Raising a lower bound one three-body moment at a time: 5 electrons in 4 orbitals of the radical CN[NH] with its N3–H8 bond stretched to 1.85 Å, with one electron removed

The radical CH₅N₂ (SMILES CN[NH], with its heavy atoms numbered from the left), with its N3–H8 bond stretched from 1.02 to 1.85 Å. Bond lengths in Å: N2–N3 1.33. We keep 5 electrons in 4 atom-centred combinations of ROHF/6-31G orbitals of the doublet, and freeze the other 20. They are 1 = p(N3→H8), 2 = s(H8), 3 = p(N2), 4 = p(N3).

Let a_p and b_p remove an up and a down electron from orbital p, and E_pq = a_p†a_q + b_p†b_q. Then H = Σ h_pq E_pq + ½ Σ (pq|rs) (E_pq E_rs − δ_qr E_ps) is defined by these rounded integrals, with h_pq = h_qp and (pq|rs) = (qp|rs) = (rs|pq). Any others are set to zero. That can drop small repulsion integrals. With that and the rounding, this H is only a model of the active space. Energies are in millihartree.
h11 = −2117, h22 = −1463, h33 = −1947, h44 = −2069, h12 = −80, h13 = 4, h14 = 6, h34 = −131
(11|11) = 723, (11|22) = 316, (11|33) = 333, (11|44) = 634, (22|22) = 646, (22|33) = 201, (22|44) = 273, (33|33) = 687, (33|44) = 334, (44|44) = 702
(12|12) = 8, (13|13) = 2, (14|14) = 40, (34|34) = 3
(11|12) = −21, (11|13) = −2, (11|34) = −4, (22|12) = −6, (22|13) = −2, (22|24) = −2, (33|12) = −7, (33|23) = 2, (33|34) = 3, (44|12) = −22, (44|34) = −4

Here we take one electron away, and keep the same orbitals and geometry.

E₀ is the lowest energy of this finite-basis H for N↑ = 2 up and N↓ = 2 down electrons. Write u_p = a_p†a_p and d_p = b_p†b_p for the occupations. ⟨H⟩ is linear in the moments, the expectation values of normal-ordered products, which make up the reduced density matrices (RDMs). As H is real, we can take the state to be real, so that a product and its adjoint have the same moment. We also average every state over exchanging up and down, so that ⟨d1⟩ = ⟨u1⟩ and so on. Minimizing ⟨H⟩ over all values of the moments that meet a chosen set of necessary conditions is a semidefinite program, and gives a lower bound (the variational 2-RDM method, or bootstrap).

The N-representability conditions that we impose are:
- Sum rules: ⟨(N↑ − 2)X⟩ = ⟨(N↓ − 2)X⟩ = 0, where X is 1, a_p†a_q or b_p†b_q.
- Products of occupations have the moments of some probability distribution over determinants. Any other moment has the box bounds ±0.5.
- The square O†O has ⟨O†O⟩ ≥ 0 for every real combination O of the operators in a chosen basis, so that their moment matrix ⟨A†B⟩ is positive semidefinite. It has a block for each way of changing N↑ and N↓, up to exchanging them: a†a (with b†b and 1), a†b, aa, ba, a†a†, a†b†, a and a†. Complete blocks give the P (pair), Q (hole pair) and G (particle–hole) conditions.

This H is small enough to diagonalize, so we do that first. To make a trial state, we take the main kets of the exact lowest state, and optimize and round their amplitudes. This trial state, which we don't normalize, gives an upper bound. In its kets, pq creates the singlet pair a_p†b_q† + a_q†b_p†, and pp creates a_p†b_p†.
ψ = 20|12 34⟩ + 18|11 33⟩ + 17|12 33⟩ + 15|11 34⟩ + 7|12 44⟩ + 6|22 34⟩ + 5|11 44⟩ + 4|22 33⟩ + 3|22 44⟩ + 2|14 23⟩
Its energy is U ≈ −5830.477, and its correlation energy, counted from the determinant of its most occupied natural orbitals, is 92. The orbitals hold 1.23, 0.77, 1.26 and 0.74 electrons. By the gap we mean U minus the lower bound, and by a gain or loss a rise or fall of the lower bound.

Let T be a product that moves one or two electrons, and let Π project on a pattern of occupations of some spin orbitals that T leaves alone, its spectators. The Cauchy–Schwarz inequality gives |⟨ΠT⟩| ≤ √(⟨ΠT†T⟩⟨ΠTT†⟩), which is the condition from a 2×2 moment matrix. For T = a1†a2, say, T†T = u2(1 − u1) and TT† = u1(1 − u2). So the right side has the probabilities of the determinants that ΠT acts on and leads to, and our distribution gives both. With one spectator for a T that moves two electrons, or two for a T that moves one, the left sides for all the patterns share a single new three-body moment z: the average of T times the spectators' occupations. Each confines z to an interval, and if the intervals don't meet, the minimizer is ruled out.

We start with these operators in the basis:
Complete blocks: a†a, a†b, aa, ba, a†a†, a†b†
The bound is then −5835.06.

At each step we add one three-body moment with its inequalities. A candidate's conflict is the highest lower end of its intervals minus the lowest upper end, which is never positive in a true state. We work it out for every new moment whose patterns can all occur. Where it is positive, we shortlist the moments with the largest conflicts, the best by a cheap score that uses ψ, and a few at random. We try each candidate by solving again, and keep the best. Those that we show or work through are picked afterwards: the winner, and a random sample of the others. Choices are made before rounding, and ties or very near ties are broken arbitrarily. Gains, losses and computed bounds follow from the rounded gaps, so a very small gain or loss shows as zero. Moments, matrix entries, weights and other diagnostics are each rounded from unrounded values, so they can disagree in the last digits, or show as zero when small. Numbers are computed in floating point unless they are called proved. Proved bounds are rounded outwards, and the windows between them come from the printed numbers, as do percentages. By the minimizer we mean the optimal moments, taken near their analytic centre if they aren't unique.

Step 1. The gap is 4.58. We try 14 candidates, and show 7.
The off-diagonal moments that lower the minimizer's energy most, relative to ψ, are ⟨a1†b1†b4a4⟩ = −0.017 (0.000 in ψ; coefficient 80 in ⟨H⟩, counting every term with this moment), ⟨a1†b4†b1a4⟩ = −0.032 (−0.024 in ψ; coefficient 80 in ⟨H⟩) and ⟨a1†a4⟩ = −0.007 (0.000 in ψ; coefficient 24 in ⟨H⟩).
The minimizer's likeliest determinants, leaving out mirror images, have these probabilities (and in ψ): u1u4d2d3 0.15 (0.13), u1u3d1d3 0.13 (0.11), u1u3d2d4 0.11 (0.11), u1u3d2d3 0.082 (0.10), u1u3d1d4 0.059 (0.074), u1u4d1d4 0.014 (0.0083), u2u3d2d3 0.012 (0.0053).
(a) Take T = a1†b4†b1a4 and z = ⟨u2T⟩. The minimizer has ⟨T⟩ = −0.032 (−0.024 in ψ; coefficient 80 in ⟨H⟩).
For u2 = 1, |z| ≤ √(0.11 × 0.000060) = 0.003.
For u2 = 0, |⟨T⟩ − z| ≤ √(0.00010 × 0.11) = 0.003, so −0.035 ≤ z ≤ −0.029.
The conflict is 0.026, and adding z gains 0.64.
(b) Take T = a2†b4†b2a4 and z = ⟨u1T⟩. The minimizer has ⟨T⟩ = 0.032 (0.026 in ψ; coefficient 0 in ⟨H⟩).
For u1 = 1, |z| ≤ √(0.15 × 0.000060) = 0.003.
For u1 = 0, |⟨T⟩ − z| ≤ √(0.00018 × 0.15) = 0.005, so 0.027 ≤ z ≤ 0.037.
The conflict is 0.024, and adding z gains 0.33.
Other candidates:
T | spectators | conflict | gain
a1†a2 | u4, d2 | 0.0023 | 0.00
a1†b1†b4a4 | u3 | 0.0047 | 0.01
a1†b2†b4a4 | u3 | 0.016 | 0.23
a1†b3†b1a3 | u2 | 0.025 | 0.33
a2†b3†b2a3 | u4 | 0.016 | 0.15
We keep T = a1†b4†b1a4 with spectator u2.

Step 2. The gap is 3.94. We try 14 candidates, and show 7.
(a) Take T = a3†a4 and z = ⟨u2d3T⟩. The minimizer has ⟨T⟩ = 0.423 (0.429 in ψ; coefficient −524 in ⟨H⟩), ⟨u2T⟩ = 0.154 (0.161 in ψ; coefficient 0 in ⟨H⟩) and ⟨d3T⟩ = 0.313 (0.3104 in ψ; coefficient 12 in ⟨H⟩).
For u2 = 1 and d3 = 1, |z| ≤ √(0.133 × 0.0789) = 0.102.
For u2 = 1 and d3 = 0, |⟨u2T⟩ − z| ≤ √(0 × 0.17) = 0.000, so 0.154 ≤ z ≤ 0.154.
For u2 = 0 and d3 = 1, |⟨d3T⟩ − z| ≤ √(0.1906 × 0.233) = 0.211, so 0.102 ≤ z ≤ 0.524.
For u2 = 0 and d3 = 0, |⟨T⟩ − ⟨u2T⟩ − ⟨d3T⟩ + z| ≤ √(0.0381 × 0.153) = 0.076, so −0.032 ≤ z ≤ 0.120.
The conflict is 0.052, and adding z gains 0.08.
(b) Take T = a3†a4 and z = ⟨d1d3T⟩. The minimizer has ⟨T⟩ = 0.423 (0.429 in ψ; coefficient −524 in ⟨H⟩), ⟨d1T⟩ = 0.260 (0.2612 in ψ; coefficient −16 in ⟨H⟩) and ⟨d3T⟩ = 0.313 (0.3104 in ψ; coefficient 12 in ⟨H⟩).
For d1 = 1 and d3 = 1, |z| ≤ √(0.1526 × 0.232) = 0.188.
For d1 = 1 and d3 = 0, |⟨d1T⟩ − z| ≤ √(0.0381 × 0.191) = 0.085, so 0.175 ≤ z ≤ 0.345.
For d1 = 0 and d3 = 1, |⟨d3T⟩ − z| ≤ √(0.171 × 0.0794) = 0.117, so 0.196 ≤ z ≤ 0.430.
For d1 = 0 and d3 = 0, |⟨T⟩ − ⟨d1T⟩ − ⟨d3T⟩ + z| ≤ √(0 × 0.13) = 0.000, so 0.150 ≤ z ≤ 0.150.
The conflict is 0.046, and adding z gains 0.10.
Other candidates:
T | spectators | conflict | gain
a1†a2 | u3, d2 | 0.054 | 0.08
a1†a2 | d1, d3 | 0.050 | 0.08
a1†a2 | d2, d3 | 0.050 | 0.13
a2†a3 | u1, d4 | 0.0020 | 0.00
a3†a4 | u1, d3 | 0.052 | 0.08
We keep T = a1†a2 with spectators d2 and d3.

Step 3. The gap is 3.81. We try 18 candidates, and show 11.
Off the diagonal, the energy is lowered most by ⟨a1†b1†b4a4⟩ = −0.020 (0.000 in ψ; coefficient 80 in ⟨H⟩), ⟨a1†a4⟩ = −0.014 (0.000 in ψ; coefficient 24 in ⟨H⟩), ⟨u3a1†a2⟩ = 0.265 (0.258 in ψ; coefficient −28 in ⟨H⟩) and ⟨d3a1†a2⟩ = 0.257 (0.252 in ψ; coefficient −28 in ⟨H⟩).
(a) Take T = a1†b2†b4a3 and z = ⟨d1T⟩. The minimizer has ⟨T⟩ = 0.0193 (0.000 in ψ; coefficient 0 in ⟨H⟩).
For d1 = 1, |z| ≤ √(0.15 × 0) = 0.0000.
For d1 = 0, |⟨T⟩ − z| ≤ √(0 × 0.15) = 0.0000, so 0.0193 ≤ z ≤ 0.0193.
The conflict is 0.0193, and adding z gains 0.20.
(b) Take T = a1†b2†b4a3 and z = ⟨d3T⟩. The minimizer has ⟨T⟩ = 0.0193 (0.000 in ψ; coefficient 0 in ⟨H⟩).
For d3 = 1, |z| ≤ √(0 × 0.15) = 0.0000.
For d3 = 0, |⟨T⟩ − z| ≤ √(0.15 × 0) = 0.0000, so 0.0193 ≤ z ≤ 0.0193.
The conflict is 0.0193, and adding z gains 0.20.
Other candidates:
T | spectators | conflict | gain
a1†a2†a4a3 | d2 | 0.0010 | 0.03
a3†a4 | u1, d3 | 0.010 | 0.00
a3†a4 | u1, d4 | 0.0080 | 0.00
a3†a4 | u2, d3 | 0.010 | 0.00
a3†a4 | d2, d3 | 0.010 | 0.00
a1†b1†b4a4 | u3 | 0.0052 | 0.10
a1†b2†b4a3 | u4 | 0.019 | 0.22
a1†b2†b4a4 | u2 | 0.020 | 0.43
a2†b2†b4a3 | u4 | 0.012 | 0.22
We keep T = a1†b2†b4a4 with spectator u2.

Step 4. The gap is 3.38. We try 14 candidates, and show 10.
The minimizer's likeliest determinants, leaving out mirror images, have these probabilities (and in ψ): u1u4d2d3 0.15 (0.13), u1u3d1d3 0.15 (0.11), u1u3d2d4 0.12 (0.11), u1u3d2d3 0.074 (0.10), u1u3d1d4 0.043 (0.074), u1u4d1d4 0.030 (0.0083), u2u3d2d3 0.013 (0.0053).
(a) Take T = a3†a4 and z = ⟨u2d3T⟩. The minimizer has ⟨T⟩ = 0.4234 (0.429 in ψ; coefficient −524 in ⟨H⟩), ⟨u2T⟩ = 0.1530 (0.161 in ψ; coefficient 0 in ⟨H⟩) and ⟨d3T⟩ = 0.3128 (0.3104 in ψ; coefficient 12 in ⟨H⟩).
For u2 = 1 and d3 = 1, |z| ≤ √(0.1258 × 0.08633) = 0.1042.
For u2 = 1 and d3 = 0, |⟨u2T⟩ − z| ≤ √(0.00859 × 0.1600) = 0.0371, so 0.1159 ≤ z ≤ 0.1901.
For u2 = 0 and d3 = 1, |⟨d3T⟩ − z| ≤ √(0.1978 × 0.2253) = 0.2111, so 0.1017 ≤ z ≤ 0.5239.
For u2 = 0 and d3 = 0, |⟨T⟩ − ⟨u2T⟩ − ⟨d3T⟩ + z| ≤ √(0.02953 × 0.1627) = 0.0693, so −0.0269 ≤ z ≤ 0.1117.
The conflict is 0.0117, and adding z gains 0.00.
(b) Take T = a3†b4†b3a4 and z = ⟨u1T⟩. The minimizer has ⟨T⟩ = 0.32161 (0.3240 in ψ; coefficient 6 in ⟨H⟩).
For u1 = 1, |z| ≤ √(0.1976 × 0.1627) = 0.17930.
For u1 = 0, |⟨T⟩ − z| ≤ √(0.1251 × 0.1600) = 0.14148, so 0.18013 ≤ z ≤ 0.46309.
The conflict is 0.00083, and adding z gains 0.06.
Other candidates:
T | spectators | conflict | gain
a3†a4 | u1, d3 | 0.012 | 0.00
a3†a4 | u1, d4 | 0.011 | 0.00
a3†a4 | d1, d3 | 0.010 | 0.05
a3†a4 | d2, d3 | 0.010 | 0.04
a1†b2†b1a2 | u4 | 0.00052 | 0.04
a1†b2†b4a3 | u2 | 0.0047 | 0.02
a1†b2†b4a3 | u4 | 0.0047 | 0.02
a1†b2†b4a3 | d1 | 0.0069 | 0.03
We keep T = a3†b4†b3a4 with spectator u1.

Step 5. The gap is 3.32. We try 15 candidates, and show 9.
Off the diagonal, the energy is lowered most by ⟨a1†b1†b4a4⟩ = −0.010 (0.000 in ψ; coefficient 80 in ⟨H⟩), ⟨a1†a4⟩ = −0.016 (0.000 in ψ; coefficient 24 in ⟨H⟩), ⟨u3a1†a2⟩ = 0.265 (0.258 in ψ; coefficient −28 in ⟨H⟩) and ⟨d3a1†a2⟩ = 0.258 (0.252 in ψ; coefficient −28 in ⟨H⟩).
(a) Take T = a3†a4 and z = ⟨u2d3T⟩. The minimizer has ⟨T⟩ = 0.424 (0.429 in ψ; coefficient −524 in ⟨H⟩), ⟨u2T⟩ = 0.153 (0.161 in ψ; coefficient 0 in ⟨H⟩) and ⟨d3T⟩ = 0.313 (0.3104 in ψ; coefficient 12 in ⟨H⟩).
For u2 = 1 and d3 = 1, |z| ≤ √(0.134 × 0.0781) = 0.102.
For u2 = 1 and d3 = 0, |⟨u2T⟩ − z| ≤ √(0 × 0.17) = 0.000, so 0.153 ≤ z ≤ 0.153.
For u2 = 0 and d3 = 1, |⟨d3T⟩ − z| ≤ √(0.1890 × 0.234) = 0.210, so 0.103 ≤ z ≤ 0.523.
For u2 = 0 and d3 = 0, |⟨T⟩ − ⟨u2T⟩ − ⟨d3T⟩ + z| ≤ √(0.0383 × 0.154) = 0.077, so −0.035 ≤ z ≤ 0.119.
The conflict is 0.051, and adding z gains 0.01.
(b) Take T = a3†a4 and z = ⟨d2d3T⟩. The minimizer has ⟨T⟩ = 0.424 (0.429 in ψ; coefficient −524 in ⟨H⟩), ⟨d2T⟩ = 0.160 (0.168 in ψ; coefficient 0 in ⟨H⟩) and ⟨d3T⟩ = 0.313 (0.3104 in ψ; coefficient 12 in ⟨H⟩).
For d2 = 1 and d3 = 1, |z| ≤ √(0.168 × 0.0781) = 0.115.
For d2 = 1 and d3 = 0, |⟨d2T⟩ − z| ≤ √(0 × 0.13) = 0.000, so 0.160 ≤ z ≤ 0.160.
For d2 = 0 and d3 = 1, |⟨d3T⟩ − z| ≤ √(0.1550 × 0.234) = 0.190, so 0.123 ≤ z ≤ 0.503.
For d2 = 0 and d3 = 0, |⟨T⟩ − ⟨d2T⟩ − ⟨d3T⟩ + z| ≤ √(0.0383 × 0.189) = 0.085, so −0.036 ≤ z ≤ 0.134.
The conflict is 0.045, and adding z gains 0.05.
Other candidates:
T | spectators | conflict | gain
a3†a4 | u1, d3 | 0.051 | 0.01
a3†a4 | d1, d3 | 0.046 | 0.05
a3†a4 | d1, d4 | 0.038 | 0.02
a1†a3†a4a2 | d3 | 0.031 | 0.00
a2†b2†b4a3 | u4 | 0.0014 | 0.01
a1†b3†b4a2 | u4 | 0.026 | 0.00
a3†b3†b4a4 | u1 | 0.011 | 0.00
We keep T = a3†a4 with spectators d2 and d3.

Step 6. The gap is 3.27. We try 15 candidates, and show 9.
(a) Take T = a3†a4 and z = ⟨u1d3T⟩. The minimizer has ⟨T⟩ = 0.42378 (0.429 in ψ; coefficient −524 in ⟨H⟩), ⟨u1T⟩ = 0.26845 (0.2678 in ψ; coefficient −16 in ⟨H⟩) and ⟨d3T⟩ = 0.31249 (0.3104 in ψ; coefficient 12 in ⟨H⟩).
For u1 = 1 and d3 = 1, |z| ≤ √(0.2008 × 0.2192) = 0.20980.
For u1 = 1 and d3 = 0, |⟨u1T⟩ − z| ≤ √(0.02356 × 0.1713) = 0.06353, so 0.20492 ≤ z ≤ 0.33198.
For u1 = 0 and d3 = 1, |⟨d3T⟩ − z| ≤ √(0.1221 × 0.09286) = 0.10648, so 0.20601 ≤ z ≤ 0.41897.
For u1 = 0 and d3 = 0, |⟨T⟩ − ⟨u1T⟩ − ⟨d3T⟩ + z| ≤ √(0.01512 × 0.1511) = 0.04780, so 0.10936 ≤ z ≤ 0.20496.
The conflict is 0.00105, and adding z gains 0.00.
(b) Take T = a1†b2†b4a3 and z = ⟨d1T⟩. The minimizer has ⟨T⟩ = 0.0157 (0.000 in ψ; coefficient 0 in ⟨H⟩).
For d1 = 1, |z| ≤ √(0.15 × 0.00000066) = 0.0003.
For d1 = 0, |⟨T⟩ − z| ≤ √(0.000570 × 0.151) = 0.0093, so 0.0064 ≤ z ≤ 0.0250.
The conflict is 0.0061, and adding z gains 0.04.
Other candidates:
T | spectators | conflict | gain
a1†a2 | u3, d2 | 0.0010 | 0.00
a1†a2 | u4, d2 | 0.0010 | 0.00
a1†a3 | u2, d1 | 0.0033 | 0.00
a2†a4 | u3, d1 | 0.0019 | 0.00
a1†b2†b4a3 | u2 | 0.0056 | 0.03
a1†b2†b4a3 | u4 | 0.0056 | 0.03
a1†b2†b4a3 | d3 | 0.0061 | 0.04
We keep T = a1†b2†b4a3 with spectator d1.

Step 7. The gap is 3.23. We try 14 candidates, and show 7.
Off the diagonal, the energy is lowered most by ⟨a1†b1†b4a4⟩ = −0.010 (0.000 in ψ; coefficient 80 in ⟨H⟩), ⟨a1†a4⟩ = −0.018 (0.000 in ψ; coefficient 24 in ⟨H⟩), ⟨a1†b4†b1a4⟩ = −0.0272 (−0.0238 in ψ; coefficient 80 in ⟨H⟩) and ⟨d3a1†a2⟩ = 0.260 (0.252 in ψ; coefficient −28 in ⟨H⟩).
The minimizer's likeliest determinants, leaving out mirror images, have these probabilities (and in ψ): u1u4d2d3 0.15 (0.13), u1u3d1d3 0.15 (0.11), u1u3d2d4 0.12 (0.11), u1u3d2d3 0.074 (0.10), u1u3d1d4 0.050 (0.074), u1u4d1d4 0.023 (0.0083), u2u3d2d3 0.019 (0.0053).
(a) Take T = a1†a2 and z = ⟨u4d2T⟩. The minimizer has ⟨T⟩ = 0.40607 (0.4055 in ψ; coefficient −320 in ⟨H⟩), ⟨u4T⟩ = 0.14212 (0.147 in ψ; coefficient −88 in ⟨H⟩) and ⟨d2T⟩ = 0.10628 (0.1047 in ψ; coefficient −24 in ⟨H⟩).
For u4 = 1 and d2 = 1, |z| ≤ √(0.01428 × 0.1514) = 0.04650.
For u4 = 1 and d2 = 0, |⟨u4T⟩ − z| ≤ √(0.1233 × 0.07237) = 0.09446, so 0.04766 ≤ z ≤ 0.23658.
For u4 = 0 and d2 = 1, |⟨d2T⟩ − z| ≤ √(0.01853 × 0.1964) = 0.06033, so 0.04595 ≤ z ≤ 0.16661.
For u4 = 0 and d2 = 0, |⟨T⟩ − ⟨u4T⟩ − ⟨d2T⟩ + z| ≤ √(0.2248 × 0.1949) = 0.20932, so −0.36699 ≤ z ≤ 0.05165.
The conflict is 0.00116, and adding z gains 0.00.
(b) Take T = a2†b2†b4a3 and z = ⟨d1T⟩. The minimizer has ⟨T⟩ = 0.0057 (0.000 in ψ; coefficient 0 in ⟨H⟩).
For d1 = 1, |z| ≤ √(0.050 × 0.000016) = 0.0009.
For d1 = 0, |⟨T⟩ − z| ≤ √(0.00075 × 0) = 0.0000, so 0.0057 ≤ z ≤ 0.0057.
The conflict is 0.0048, and adding z gains 0.03.
Other candidates:
T | spectators | conflict | gain
a1†a2 | u3, d2 | 0.0012 | 0.00
a1†a3 | u2, d1 | 0.0032 | 0.00
a1†b2†b1a4 | u2 | 0.011 | 0.01
a1†b2†b3a2 | d1 | 0.0059 | 0.00
a1†b3†b2a2 | d4 | 0.0059 | 0.02
We keep T = a2†b2†b4a3 with spectator d1.

With 7 three-body moments, the bound is −5833.68 and the gap is 3.20. We stop here, because our limited search finds no candidate that gains much, though a wider one might. This is what each of the earlier moments is now worth:
T | spectators | gain when added | loss if removed now
a1†b4†b1a4 | u2 | 0.64 | 0.82
a1†a2 | d2, d3 | 0.13 | 0.00
a1†b2†b4a4 | u2 | 0.43 | 0.07
a3†b4†b3a4 | u1 | 0.06 | 0.08
a3†a4 | d2, d3 | 0.05 | 0.08
a1†b2†b4a3 | d1 | 0.04 | 0.04
Adding all the 233 other such moments whose patterns can all occur would leave a gap of 3.07.
For comparison, complete P, Q and G conditions with our distribution over determinants but none of these inequalities would leave a gap of 4.58. Adding the T1 and T2 conditions as well, ⟨O†O + OO†⟩ ≥ 0 for every cubic O, would leave 0.687.

The sum-of-squares certificate for the conditions that we chose, rounded to rational numbers and verified in exact arithmetic, proves E₀ ≥ −5833.68.

With the trial state, we have proved −5833.68 ≤ E₀ ≤ −5830.47, a window of 3.21, or 3.5% of ψ's correlation energy. Our earlier diagonalization gave E₀ ≈ −5831.06, so the lower bound is off by 2.62 and the upper by 0.59.